Ground state of 3 logarithmic charges on the interval (0, 1) beside 2 fixed charges

3 classical unit charges move on the interval (0, 1), with the pair energy −ln|x − x′|. Each also has the energy U(x) = −5 ln|x| − 5 ln|x − 1|, from a charge 5 fixed at 0 and a charge 5 fixed at 1. Find the lowest energy E₀, and how close small clusters come to it from below.

Bounds are rounded outwards (lower ones down, upper ones up). Gaps come from the printed bounds.

With the order fixed, every term is convex, so the energy lies above its tangent plane and a stationary point is that sector's minimum. Following Stieltjes, let y = Π(x − x_i). The force on x_i from the other mobile charges is y″/(2y′), and must equal U′ = −5/x − 5/(x − 1). So (x² − x)y″ + (20x − 10)y′ vanishes at all 3 zeros of y, and is a multiple of y. The leading power fixes the factor as 66.

The operator acts as x ↦ 20x − 10, x² ↦ 42x² − 22x, x³ ↦ 66x³ − 36x². Matching powers from the top, each coefficient is the one before times −3/2, −11/23, −5/33, so y is proportional to the shifted Jacobi polynomial 46x³ − 69x² + 33x − 5, with zeros at 0.319, 0.5, 0.681.

The energy needs only symmetric functions. The discriminant Π(x_i − x_j)² is 2⁻⁴·3³·23⁻³, while |y(0)| = 2⁻¹·5·23⁻¹ and |y(1)| = 2⁻¹·5·23⁻¹. So
E₀ = 12 ln 2 − 1.5 ln 3 − 10 ln 5 + 11.5 ln 23,
which lies between 26.633652 and 26.633653.

Cluster bounds, for comparison. Averaging over all subsets of m charges, E is 6/(m(m − 1)) times the mean energy of a subset in the weaker field tU, with t = (m − 1)/2. The same equation gives a subset's minimum. The last column is the gap per pair, relative to the unit coupling.
m | t | polynomial | best positions | minimum | factor | lower bound | gap
2 | 1/2 | 22x² − 22x + 5 | 0.349, 0.651 | 8.60697 | 3 | 25.820 | 27%